Grand potential of free fermions on a three-dimensional net with coordination 5 and 6 at T = 1/2

The infinite net has sites A, B, C and D in each cell (r₁,r₂,r₃). The bonds are A–B, A–B(0,−1,0), A–C, A–C(1,0,0), A–C(0,0,−1), A–D(0,0,−1), B–C(1,0,0), B–D, B–D(1,0,−1), C–D, C–D(0,−1,0) and their translates, where a bare letter means cell 0. Spinless fermions hop with the one-particle matrix h, whose elements are −1 on every bond, with site energies −1 on A, C and 1 on B, D measured from the chemical potential. With Boltzmann's constant 1, bound W = −T ln 2 − Ω, where Ω is the grand potential per site.

Bounds are rounded outwards (lower ones down, upper ones up), and the gaps between them come from the printed numbers.

Over h's eigenvalues ε, Ω = ⟨ε⟩/2 − T⟨ln 2cosh(ε/2T)⟩. So W is the mean of g(x) = (1/2) ln cosh(√x) over the spectrum of x = h². As a sum of T ln(1 + x/ν²) over Matsubara frequencies ν, g has derivatives of alternating sign. The largest absolute row sum of h is 7, so x ≤ 49.

Summing the squares in a row of hᵏ gives the diagonal of h²ᵏ.
At A and C, h²: 7×1² = 7; h⁴: 7² + 2×3² + 4×2² + 19×1² = 102; h⁶: 2×17² + 2×15² + 2×13² + 12² + 7×5² + 10×3² + 24×2² + 22×1² = 1893.
At B and D, h²: 6×1² = 6; h⁴: 6² + 5×2² + 17×1² = 73; h⁶: 14² + 3×13² + 12² + 8² + 12×3² + 22×2² + 22×1² = 1129; h⁸: 73² + 38² + 37² + 36² + 3×25² + 24² + 2×23² + 7×22² + 6×21² + 10² + 9² + 4×8² + 4×7² + 2×6² + 7×5² + 21×4² + 28×3² + 23×2² + 29×1² = 20570.

For k = 0, 1, …, the moments mₖ = ⟨xᵏ⟩ begin 1, 13/2, 175/2, 1511, 61195/2, 1391703/2, 17219831, 905573605/2. The means of (49 − x)xᵏ begin 85/2, 231, 5553/2, 86883/2, 803426, 33753785/2.

A Gauss, Radau or Lobatto rule replaces the spectrum by a few weighted nodes with the same moments up to order K, fixing none, one or both ends of x's range as nodes. The others are the roots of a polynomial that is orthogonal under the weight which vanishes at those ends. The rule integrates a Hermite interpolant of g, whose remainder has one sign, so rules with a node at 0 give lower bounds and the others upper bounds.
K = 1: Lobatto gives (85/98) g(0) + (13/98) g(49), so W ≥ 0.418.
   Gauss gives g(13/2), so W ≤ 0.932.
K = 2: Radau gives (181/350) g(0) + (169/350) g(175/13), so W ≥ 0.718.
   Radau gives 0.9756 g(462/85) + (181/7406) g(49) ≈ 0.804 + 0.077, so W ≤ 0.881.
K = 3: Lobatto gives 0.4751 g(0) + 0.5197 g(1851/154) + 0.005173 g(49) ≈ 0 + 0.721 + 0.016, so W ≥ 0.737.
   Gauss, from the roots of 181x² − 3769x + 8661, gives 0.7513 g(2.630) + 0.2487 g(18.19) ≈ 0.3632 + 0.4442, so W ≤ 0.808.
K = 4: Radau, from the roots of 2887x² − 88895x + 525547, gives 0.3812 g(0) + 0.5135 g(7.980) + 0.1053 g(22.81) ≈ 0 + 0.548 + 0.215, so W ≥ 0.763.
   Radau, from the roots of 86187x² − 1606523x + 3101379, gives 0.70116 g(2.1871) + 0.2973183 g(16.45285) + 0.001526 g(49) ≈ 0.29321 + 0.49999 + 0.00481, so W ≤ 0.799.
K = 5: Lobatto, from the roots of x² − 27.934x + 147.70, gives 0.35937 g(0) + 0.49906 g(7.084) + 0.14111 g(20.85) + 0.00046322 g(49) ≈ 0 + 0.4924 + 0.2733 + 0.0015, so W ≥ 0.767.
   Gauss, from the roots of 601026x³ − 23713915x² + 217845751x − 249180105, gives 0.5762 g(1.330) + 0.3751 g(11.88) + 0.04873 g(26.25) ≈ 0.160 + 0.517 + 0.108, so W ≤ 0.785.

Gaps are relative to the last row's midpoint, W ≈ 0.778, and some odd K are skipped.
K | W ≥ | W ≤ | gap/W
6 | 0.7739 | 0.7826 | 1.1%
7 | 0.7749 | 0.7796 | 0.60%
8 | 0.7767 | 0.7792 | 0.32%
10 | 0.77751 | 0.77820 | 0.089%
12 | 0.77770 | 0.77792 | 0.028%
14 | 0.777768 | 0.777830 | 0.0080%
These rules and 14 exact moments took 0.6 s. The high-temperature series begins 13/8 − 175/48 + 1511/90 − 208063/2016 ≈ −88.44, with growing terms. Over a range of T, K = 8 gives:
T | W ≥ | W ≤
2 | 0.361308 | 0.361309
1 | 0.579879 | 0.579919
1/2 | 0.7767 | 0.7792
1/4 | 0.902 | 0.919
1/8 | 0.968 | 1.003

Now reverse the hopping's sign on the A–C(1,0,0) bonds.
At A and C, h²: 7×1² = 7; h⁴: 7² + 3² + 4×2² + 20×1² = 94; h⁶: 17² + 15² + 3×13² + 12² + 11² + 2×5² + 7×3² + 16×2² + 30×1² = 1493.
At B, h²: 6×1² = 6; h⁴: 6² + 5×2² + 17×1² = 73; h⁶: 14² + 13² + 2×12² + 2×11² + 9×3² + 18×2² + 25×1² = 1073.
At D, h²: 6×1² = 6; h⁴: 6² + 5×2² + 17×1² = 73; h⁶: 14² + 3×13² + 12² + 8² + 11×3² + 16×2² + 23×1² = 1097.
The moments become 1, 13/2, 167/2, 1289, 43755/2, 790003/2, …, first differing at m₂. With the same K for both models, it takes K = 7 to prove that this lowers Ω, by W ≥ 0.7797 against the old bound, W ≤ 0.7796.